Density-matrix bounds for cyclic CH₃PS as the C–S bond stretches, (6e, 6o)

The model geometry is C1, with these bond lengths in Å: C–S 1.81; C–P 1.84; P–S 2.12; C–H1 1.09; C–H2 1.09; P–H3 1.43. Angles: H1–C–P 116°, H2–C–P 118°, H3–P–C 96°. Dihedrals: S–C–P–H3 −96°, H1–C–P–S −110°, H2–C–P–S 110°. From there C–S is set to r = 1.7, 1.81, 2, 2.2, 2.4, 2.6 and 2.8 Å, with the other exactly given coordinates fixed. At each point H is the Coulomb Hamiltonian of 6 electrons in the 6 natural orbitals of a singlet CASSCF/cc-pVDZ solution, with 17 inner orbitals kept full. This finite model is defined by its integrals in double precision, and its lower bounds say nothing about the continuum.

Orbitals at 1.81 Å (main atomic weights):
1: σ(C–H2); H2 1s 42%, C 2p 42%
2: σ(C–S); S 3p 53%, C 2p 37%
3: σ(P–S); S 3p 59%, P 3p 33%
4: σ*(C–S, P–S); S 3p 39%, P 3p 31%
5: σ*(C–S, P–S); S 3p 40%, C 2p 16%, P 3p 15%, non-valence 10%
6: σ*(C–H2); H2 1s 53%, C 2p 30%

E(r) is H's lowest singlet eigenvalue, in millihartree (mEh) from −777.866 hartree. The correlation energy will mean its depth below the restricted Hartree–Fock solution of H that is reached from Φ, the closed-shell determinant of these orbitals with most weight in that state. How do the lower bounds hold up along this path, and do MP2 or coupled cluster fall below them?

Energy bounds are rounded outwards (lower ones down, upper ones up), and MP2, CCSD and CCSD(T) energies towards E. The bounds' gaps, and the percentages that follow, come from the printed numbers.

⟨H⟩ is linear in the one- and two-electron density matrices (the moments), so its minimum under conditions that every state obeys is a lower bound, here certified in interval arithmetic. The minimizing moments are called the optimum. With annihilators a, occupations n = a†a and their total N, ⟨B†B⟩ ≥ 0 for any linear combination B of monomials aa (D), a†a† (Q) or a†a (G). For aaa (T1) or a†aa (T2), the three-electron terms cancel in ⟨B†B + BB†⟩ ≥ 0. The moments are spin-invariant, and obey the sum rules ⟨X(N − 6)⟩ = ⟨XS_z⟩ = 0 for X = 1 or a†a.

Full CI gives the trial state Ψ, which is numerically exact, so the gaps below are the lower bounds' own slack.
r | natural occupations | weight of Φ | correlation energy | E ≤
1.7 Å | 1.98 1.98 1.96 0.04 0.02 0.02 | 0.96 | 51.4 | −45.248
1.81 Å | 1.98 1.97 1.96 0.04 0.03 0.02 | 0.96 | 54.3 | −54.175
2 Å | 1.98 1.97 1.95 0.06 0.03 0.02 | 0.95 | 60.3 | −49.104
2.2 Å | 1.98 1.97 1.91 0.10 0.03 0.02 | 0.93 | 68.1 | −32.303
2.4 Å | 1.98 1.97 1.84 0.16 0.03 0.02 | 0.90 | 77.9 | −13.668
2.6 Å | 1.98 1.97 1.73 0.27 0.03 0.02 | 0.85 | 90.3 | 2.455
2.8 Å | 1.98 1.97 1.56 0.44 0.03 0.02 | 0.76 | 107 | 14.556

Lower bounds, with each gap as a share of the correlation energy:
r | DQ | DQG | DQG+T1 | DQG+T1+T2
1.7 Å | −146.8 (198%) | −47.53 (4.4%) | −45.725 (0.93%) | −45.305 (0.11%)
1.81 Å | −163.0 (200%) | −56.70 (4.7%) | −54.746 (1.1%) | −54.246 (0.13%)
2 Å | −168.7 (198%) | −52.12 (5.0%) | −49.869 (1.3%) | −49.203 (0.16%)
2.2 Å | −160.6 (188%) | −35.96 (5.4%) | −33.266 (1.4%) | −32.430 (0.19%)
2.4 Å | −152.4 (178%) | −17.89 (5.4%) | −14.741 (1.4%) | −13.801 (0.17%)
2.6 Å | −165.7 (186%) | −1.97 (4.9%) | 1.506 (1.1%) | 2.349 (0.12%)
2.8 Å | −216 (215%) | 10.49 (3.8%) | 13.867 (0.64%) | 14.484 (0.067%)
mean seconds | 0.06 | 0.1 | 0.2 | 1.3

Next is the DQG optimum, uncertified. An eigenvalue is the least value of a condition's mean square over B with coefficients of norm 1 (– if above −10⁻⁵).
r | DQG gap | largest difference from Ψ's occupations | T1 eigenvalue | T2 eigenvalue | gap closed by T1
1.7 Å | 2.282 | 0.0018 | −0.0033 | −0.0048 | 79%
1.81 Å | 2.525 | 0.0029 | −0.0037 | −0.0057 | 77%
2 Å | 3.016 | 0.0039 | −0.0051 | −0.0072 | 75%
2.2 Å | 3.657 | 0.0055 | −0.0067 | −0.010 | 74%
2.4 Å | 4.222 | 0.0052 | −0.0069 | −0.0099 | 75%
2.6 Å | 4.425 | 0.0050 | −0.0070 | −0.0094 | 79%
2.8 Å | 4.066 | 0.011 | −0.0067 | −0.0094 | 83%

At 1.81 Å, Ψ has the leading weights |222000⟩ 0.958, |220200⟩ 0.0095, |022002⟩ 0.0069 (digits are occupations of that point's natural orbitals, in order). The DQG optimum violates T2, for example on orbitals 3 [σ(P–S)] and 4, 5 [σ*(C–S, P–S)]. Take B₁ = a†₅↓a₄↑a₃↑ and B₂ = a†₄↓a₄↑a₃↑ (braces are anticommutators).
rounded mean of | Ψ | DQG
{B₁†, B₁} = n₃↑n₄↑(1−n₅↓) + (1−n₃↑)(1−n₄↑)n₅↓ = n₅↓ + n₃↑n₄↑ − n₃↑n₅↓ − n₄↑n₅↓ | 0.0059 | 0.0065
{B₂†, B₂} = n₃↑n₄↑(1−n₄↓) + (1−n₃↑)(1−n₄↑)n₄↓ | 0.0045 | 0.0019
{B₁†, B₂} = −[n₃↑n₄↑ − (1−n₃↑)(1−n₄↑)]a†₄↓a₅↓ = (1 − n₃↑ − n₄↑)a†₄↓a₅↓ | 0.0043 | 0.0047
In the last column the cross term's size exceeds the Cauchy–Schwarz limit √(0.0065×0.0019) = 0.0035. For B = B₁ − 2B₂, ⟨B†B + BB†⟩ = 0.0065 + 4×0.0019 − 4×0.0047 = −0.0047, against 0.0067 in Ψ. Alone, this 2×2 block gives E ≥ −56.64, closing 2.4% of the gap.

That optimum also violates T1, for example on orbitals 1 [σ(C–H2)], 2 [σ(C–S)], 3 [σ(P–S)] and 4 [σ*(C–S, P–S)]. Take B₁ = a₄↑a₃↑a₁↑ and B₂ = a₄↑a₃↑a₂↑.
rounded mean of | Ψ | DQG
{B₁†, B₁} = n₁↑n₃↑n₄↑ + (1−n₁↑)(1−n₃↑)(1−n₄↑) = 1 − n₁↑ − n₃↑ − n₄↑ + n₁↑n₃↑ + n₁↑n₄↑ + n₃↑n₄↑ | 0.0060 | 0.0047
{B₂†, B₂} = n₂↑n₃↑n₄↑ + (1−n₂↑)(1−n₃↑)(1−n₄↑) | 0.0003 | −0.0002
{B₁†, B₂} = [n₃↑n₄↑ − (1−n₃↑)(1−n₄↑)]a†₁↑a₂↑ = −(1 − n₃↑ − n₄↑)a†₁↑a₂↑ | −0.0007 | −0.0018
The last column's −0.0002 for B₂ is already impossible, and the cross term makes it worse. For B = B₁ + 2B₂, ⟨B†B + BB†⟩ = 0.0047 − 4×0.0002 − 4×0.0018 = −0.0033, against 0.0044 in Ψ. Alone, this 2×2 block gives E ≥ −56.65, closing 2.0% of the gap.

At 2.6 Å, where the DQG gap is largest in mEh, Ψ has the leading weights |222000⟩ 0.847, |220200⟩ 0.127, |202020⟩ 0.0091. The DQG optimum violates T1, for example on orbitals 1 [σ(C–H2)], 4 [σ*(C–S)] and 6 [σ*(C–H2)]. For B = a₆↑a₄↑a₁↓, {B†, B} = n₁↓n₄↑n₆↑ + (1−n₁↓)(1−n₄↑)(1−n₆↑) = 1 − n₁↓ − n₄↑ − n₆↑ + n₁↓n₄↑ + n₁↓n₆↑ + n₄↑n₆↑ has the rounded mean 0.000 in Ψ, but −0.003 in that optimum. Alone, this inequality gives E ≥ −1.68, closing 6.6% of the gap.

That optimum also violates T2, for example on orbitals 2 [σ(P–S)], 4 [σ*(C–S)] and 5 [σ*(P–S)]. For B = a†₄↓a₅↑a₂↑, {B†, B} = n₂↑(1−n₄↓)n₅↑ + (1−n₂↑)n₄↓(1−n₅↑) = n₄↓ − n₂↑n₄↓ + n₂↑n₅↑ − n₄↓n₅↑ has the rounded mean 0.000 in Ψ, but −0.003 in that optimum. Alone, this inequality gives E ≥ −1.75, closing 5.0% of the gap.

At 2.8 Å, Ψ has the leading weights |222000⟩ 0.764, |220200⟩ 0.211, |202020⟩ 0.0079. The DQG optimum violates T2, for example on orbitals 2 [σ(P–S)], 4 [σ*(C–S)] and 5 [σ*(P–S)]. For B = a†₄↓a₅↑a₂↑, {B†, B} = n₂↑(1−n₄↓)n₅↑ + (1−n₂↑)n₄↓(1−n₅↑) = n₄↓ − n₂↑n₄↓ + n₂↑n₅↑ − n₄↓n₅↑ has the rounded mean 0.000 in Ψ, but −0.003 in that optimum. Alone, this inequality, the better of two tried, gives E ≥ 10.68, closing 4.7% of the gap.

MP2, CCSD (iterated from the CISD amplitudes) and CCSD(T) are floating-point values for the same H, on the restricted Hartree–Fock solution that Φ relaxes to. A value below a lower bound is marked with the first rung that shows it. Unmarked values lie above E.
r | HOMO–LUMO gap (hartree) | MP2 | CCSD | CCSD(T)
1.7 Å | 0.63 | −30.6 | −45.138 | −45.179
1.81 Å | 0.64 | −38.8 | −54.023 | −54.078
2 Å | 0.62 | −31.9 | −48.85 | −48.940
2.2 Å | 0.53 | −11.9 | −31.88 | −32.05
2.4 Å | 0.43 | 11.8 | −13.01 | −13.33
2.6 Å | 0.36 | 35.7 | 3.42 | 2.76
2.8 Å | 0.30 | 59.9 | 15.77 | 14.410 < DQG+T1+T2
CCSD(T) is below this H's exact energy at 2.8 Å, by at least 14.484 − 14.410 = 0.074 mEh (0.069% of the correlation energy).

One point's lower bound and another's upper bound enclose E(2.8 Å) − E(1.81 Å), which the trial energies put at 68.731.
conditions | at least | at most | width over that
DQG | 10.49 − (−54.175) = 64.665 | 14.556 − (−56.70) = 71.256 | 9.6%
DQG+T1 | 13.867 − (−54.175) = 68.042 | 14.556 − (−54.746) = 69.302 | 1.8%
DQG+T1+T2 | 14.484 − (−54.175) = 68.659 | 14.556 − (−54.246) = 68.802 | 0.21%
DQG proves that 1.81 Å is the lowest of these points in this orbital space, whereas DQ cannot rule out 1.7 Å, 2 Å, 2.2 Å, 2.4 Å, 2.6 Å or 2.8 Å.